Hydrogen in a hard sphere with a cubic field

In atomic units and without spin, H = ½p² − 1/r − 0.009(x⁴ + y⁴ + z⁴ − 3x²y² − 3y²z² − 3z²x²) in the continuum ball r < 4, with ψ = 0 at its wall. Enclose E, the lowest level with L_z ≡ 1 mod 4 and even parity in z. Levels are counted within that sector.

Bounds are rounded outwards (lower ones and floors down, upper ones up). Gaps come from the printed numbers.

Split off U = −0.009(x⁴ + y⁴ + z⁴ − 3x²y² − 3y²z² − 3z²x²), which is at least −2.304 in the ball. The rest separates, and local energies bound its first levels:
level | orbital (m) | at least | with U = −2.304
1 | 2p (1) | 0.1435 | −2.1605
2 | 4f (−3) | 1.1430 | −1.1610
3 | 4f (1) | 1.1430 | −1.1610
4 | 3p (1) | 1.2615 | −1.0425
5 | 6h (−3) | 2.3869 | 0.0829
6 | 6h (1) | 2.3869 | 0.0829
7 | 6h (5) | 2.3869 | 0.0829
8 | 5f (−3) | 2.9223 | 0.6183
9 | 5f (1) | 2.9223 | 0.6183
10 | 4p (1) | 3.0339 | 0.7299
11 | 8k (−7) | 3.9163 | 1.6123

Try f = r(4 − r)Y(1, 1), where Y(ℓ, m) are normalized spherical harmonics with Condon–Shortley signs.
  (x⁴ + y⁴ + z⁴ − 3x²y² − 3y²z² − 3z²x²)Y(1, 1) = r⁴[−(√14/21)Y(3, 1) − (√210/63)Y(3, −3) + (5√462/462)Y(5, 5) + (√55/33)Y(5, 1) + (√2310/1386)Y(5, −3)], and ⟨r⁴⟩ = 1792/33.
With ⟨½p²⟩ = 21/32 and ⟨1/r⟩ = 7/16, E ≤ 0.65625 − 0.4375 ≤ 0.2188, and the variance is 0.2487. Temple's bound E ≥ ⟨H⟩ − variance/(ρ − ⟨H⟩) needs a floor ρ under level 2 but above ⟨H⟩, and −1.1610 is too low.

To raise it, replace U by sU − 2.304(1 − s), so that every level rises with s. A floor ρ for one level then stays valid at larger s. There, each negative root of (H − ρ)v = μ(H − ρ)²v in a basis gives a floor ρ + 1/μ for one of the levels below (Lehmann). With 168 polynomials, and each s chosen beforehand from their Ritz values:
s | floor used | new floors, from level 1 | seconds, given the matrices
0.35 | 1.6123 for level 11 | −1.3574, −0.4094, −0.3450, −0.2276, 0.8315, 0.8590, 0.9379, 1.3782, 1.4328, 1.5507 | 0.009
0.5 | 1.3782 for level 8 | −1.0154, −0.0950, 0.0029, 0.1235, 1.1497, 1.1895, 1.3006 | 0.008
0.9 | 1.1497 for level 5 | −0.1114, 0.7301, 0.9247, 1.0561 | 0.007
0.95 | 1.0561 for level 4 | 0.0006, 0.8321, 1.0392 | 0.007
1 | 1.0392 for level 3 | 0.1124, 0.9340 | 0.006
With ρ = 0.9340 as the floor for level 2, the single function f gives E ≥ 0.21875 − 0.2487/0.7153 ≥ −0.13. Two orthogonal functions, each normalized, do better:
function | row of H | row of H² | coefficient
r(4 − r)Y(1, 1) | 0.2188, 0.3147 | 0.29653, 1.02231 | 5
r(4 − r)(r − 5/2)Y(1, 1) | 0.3147, 1.4813 | 1.02231, 4.63177 | −1
That mixture has ⟨H⟩ ≈ 3.8043/26 ≈ 0.1463, ⟨H²⟩ ≈ 1.82192/26 ≈ 0.07007 and variance 0.0487, so 0.084 ≤ E ≤ 0.147.

Lehmann's lower bound is Temple's for the best mixture. Here it and Ritz's upper bound use polynomials in r, x, y and z that vanish at the wall, and Δ ≈ 0.822 is the distance to level 2.
degree | functions | Lehmann from 0.9340 | Ritz | gap/Δ | seconds, given the matrices
2 | 1 | −0.13 | 0.22 | 0.43 | 0.002
3 | 2 | 0.085 | 0.145 | 0.073 | 0.002
4 | 5 | 0.099 | 0.128 | 0.035 | 0.002
5 | 8 | 0.101 | 0.126 | 0.030 | 0.003
6 | 14 | 0.104 | 0.116 | 0.015 | 0.003
8 | 30 | 0.11208 | 0.11267 | 7.2e-4 | 0.003
10 | 55 | 0.11231 | 0.11250 | 2.3e-4 | 0.004
12 | 91 | 0.1124652 | 0.1124703 | 6.2e-6 | 0.006
15 | 168 | 0.11246924 | 0.11246942 | 2.2e-7 | 0.01
The first floor, −1.1610, is below E itself.

The best function has ⟨x⁴ + y⁴ + z⁴ − 3x²y² − 3y²z² − 3z²x²⟩ ≈ 7.86 (f has 0), and its largest weights are 0.9718 on Y(1, 1), 0.0137 on Y(3, −3), 0.0082 on Y(3, 1), 0.0032 on Y(5, 5) and 0.0024 on Y(5, 1) (uncertified).

Scaling the applied field:
factor | steps in s | level 2's floor before | after | lower | upper
0.1 | 1 | 0.9126 | 1.1307 | 0.143269 | 0.143270
0.3 | 1 | 0.4518 | 1.0978 | 0.141135 | 0.141136
0.7 | 3 | −0.4698 | 1.0109 | 0.129423 | 0.129424
1 | 5 | −1.1610 | 0.9340 | 0.112469 | 0.112470
At factor 1.3 no bound was found.